Ground-state bootstrap of a soft mode with two components

On the whole of ℝ², with ħ = 1, H = ½(p_x² + p_y²) + V and
  V = 3(x² + y²) − 0.25(x² + y²)² − x²y² + 0.25(x² + y²)³ − 3x.
Bound the ground energy E₀ on both sides.

Bounds, including derived ones, are rounded outwards (lower ones down, upper ones up). Widths and growth factors come from the printed numbers, and keep two significant digits.

Expanded, V = 0.25x⁶ + 0.75x⁴y² + 0.75x²y⁴ + 0.25y⁶ − 0.25x⁴ − 1.5x²y² − 0.25y⁴ + 3x² + 3y² − 3x. The ground state is invariant under y → −y. The partial derivatives of V are
  V_x = 1.5x⁵ + 3x³y² + 1.5xy⁴ − x³ − 3xy² + 6x − 3
  V_y = 1.5x⁴y + 3x²y³ + 1.5y⁵ − 3x²y − y³ + 6y
Stationarity, ⟨[H, O]⟩ = 0, gives
  O = xp_x: ⟨p_x²⟩ = 1.5⟨x⁶⟩ + 3⟨x⁴y²⟩ + 1.5⟨x²y⁴⟩ − ⟨x⁴⟩ − 3⟨x²y²⟩ + 6⟨x²⟩ − 3⟨x⟩
  O = yp_y: ⟨p_y²⟩ = 1.5⟨x⁴y²⟩ + 3⟨x²y⁴⟩ + 1.5⟨y⁶⟩ − 3⟨x²y²⟩ − ⟨y⁴⟩ + 6⟨y²⟩
  O = p_x: 1.5⟨x⁵⟩ + 3⟨x³y²⟩ + 1.5⟨xy⁴⟩ − ⟨x³⟩ − 3⟨xy²⟩ + 6⟨x⟩ − 3 = 0
So E₀ = ⟨ε⟩, with ε = x⁶ + 3x⁴y² + 3x²y⁴ + y⁶ − 0.75x⁴ − 4.5x²y² − 0.75y⁴ + 6x² + 6y² − 4.5x.

Every state has ⟨O†O⟩ ≥ 0, and the ground state also has ⟨O†[H, O]⟩ ≥ 0, as O cannot lower its energy. For O = ∂_x + W, with a polynomial W, these are ⟨P⟩ ≥ 0 and ⟨N⟩ ≥ 0, where
  P = xV_x + W² − W_x, N = ½V_xx − 2WV_x + 0.5|∇W|², and likewise in the other variables.

From below:
  O = ∂_x − 1.2 + 2.3x + 0.05x² − 0.02y² + 0.19x³ + 0.04xy²: P₁ = 1.5361x⁶ + 3.0152x⁴y² + 1.5016x²y⁴ + 0.019x⁵ − 0.0036x³y² − 0.0016xy⁴ − 0.1235x⁴ − 2.818x²y² + 0.0004y⁴ − 0.226x³ − 0.188xy² + 10.6x² + 0.008y² − 8.62x − 0.86
  O = ∂_y + 2.4y − 0.02xy − 0.14x²y + 0.09y³: P₂ = 1.5196x⁴y² + 2.9748x²y⁴ + 1.5081y⁶ + 0.0056x³y² − 0.0036xy⁴ − 3.6716x²y² − 0.568y⁴ − 0.096xy² + 0.14x² + 11.49y² + 0.02x − 2.4
  ε − 0.505P₁ − 0.503P₂ − 0.008V_x = 0.2242695x⁶ + 0.7129652x⁴y² + 0.7453676x²y⁴ + 0.2414257y⁶ − 0.021595x⁵ − 0.0249988x³y² − 0.0093812xy⁴ − 0.6876325x⁴ − 1.2300952x²y² − 0.464498y⁴ + 0.12213x³ + 0.167228xy² + 0.57658x² + 0.21649y² − 0.20496x + 1.6655
This equals 1.643 + Σ vᵀGv, where the positive pivots of G's Gaussian elimination show that it is a sum of squares:
  v = (xy², x³, y², x², x, 1), G = [0.3093676, 0.2472326, −0.0046906, −0.00201, −0.4011, 0.06468; 0.2472326, 0.2242695, −0.0104894, −0.0107975, −0.3512, 0.06207; −0.0046906, −0.0104894, 0.004502, −0.0003476, 0.018934, −0.006005; −0.00201, −0.0107975, −0.0003476, 0.0147675, −0.001005, −0.000459; −0.4011, −0.3512, 0.018934, −0.001005, 0.577498, −0.10248; 0.06468, 0.06207, −0.006005, −0.000459, −0.10248, 0.0225], pivots ≈ 0.31, 0.027, 0.0027, 0.0089, 0.0034, 0.0024
  v = (y³, x²y, y), G = [0.2414257, 0.218, −0.2345; 0.218, 0.2185, −0.2136; −0.2345, −0.2136, 0.2285], pivots ≈ 0.24, 0.022, 5.7×10⁻⁴
Hence E₀ ≥ 1.643.

Give weight 1 to x and y and weight 3 to each momentum. Both conditions, for all O up to a total weight, and stationarity, for products of two such O, form a semidefinite program in the moments. Its least and greatest ⟨H⟩ bound E₀, and its duals are checked exactly. The width between the bounds is relative to the zero-point energy, E₀ − min V ≈ 2.48.

constraints | free moments | lower | upper | width | seconds
⟨V⟩ with position moments only | 15 | −0.7623 | none | — | 0.02
weight 3, without ⟨O†[H, O]⟩ ≥ 0 | 14 | 1.652 | none | — | 0.02
weight 3 (12 operators) | 19 | 1.652 | 1.90 | 0.10 | 0.05
weight 4 (21 operators) | 34 | 1.7108 | 1.728 | 0.0069 | 0.09
weight 5 (33 operators) | 52 | 1.71394 | 1.71444 | 2.0×10⁻⁴ | 0.2
weight 6 (51 operators) | 70 | 1.7140773 | 1.7140877 | 4.2×10⁻⁶ | 0.6
weight 7 (75 operators) | 97 | 1.71407860 | 1.71407863 | 1.2×10⁻⁸ | 2

Trial states give E₀ ≤ 1.71487 (Hartree product) and E₀ ≤ 1.71407861 (44 oscillator states a variable). The bootstrap's upper bound passes the first at weight 5.

With constraints left out at weight 5, each bound's distance from the opposite end of the best interval, [1.71407860, 1.71407861], grows by the factor in brackets:

restriction | lower | upper
momenta appear in no product | 1.7111 (×21) | 1.83 (×320)
no O above weight 3 mixes variables | 1.7064 (×55) | 1.734 (×55)
⟨O†[H, O]⟩ ≥ 0 only to weight 4, stationarity kept | 1.71390 (×1.3) | 1.7168 (×7.5)
⟨O†O⟩ only to weight 4 | 1.7119 (×16) | 1.7241 (×28)
no O of weight 5 acts on x | 1.7120 (×15) | 1.7232 (×25)

The same constraints bound other means. The further columns are uncertified.

mean of | certified at weight 5 | a loose optimum at weight 3, without ⟨O†[H, O]⟩ ≥ 0 | Hartree product state
x | [0.45891, 0.45909] | 0.47 | 0.46
x² | [0.39452, 0.39475] | 0.41 | 0.39
y² | [0.20029, 0.20044] | 0.21 | 0.20
x²y² | [0.07760, 0.07780] | 0.089 | 0.079
x⁴ | [0.35839, 0.35882] | 0.41 | 0.36
p_x² | [1.37362, 1.37411] | 1.32 | 1.38

The covariance of x² and y² is in [−0.00153, −0.00121], so they are anticorrelated. O = y − 0.02x²y − 0.04y³ has zero mean, ⟨O[H, O]⟩ ≤ 0.4693 and ⟨O²⟩ ≥ 0.1881, so E₁ − E₀ ≤ 2.495 (diagonalization gives 2.493). The harmonic approximation min V + ½Σω, with min V ≈ −0.762 and ω ≈ 2.30, 2.39, gives 1.583, which is provably too low.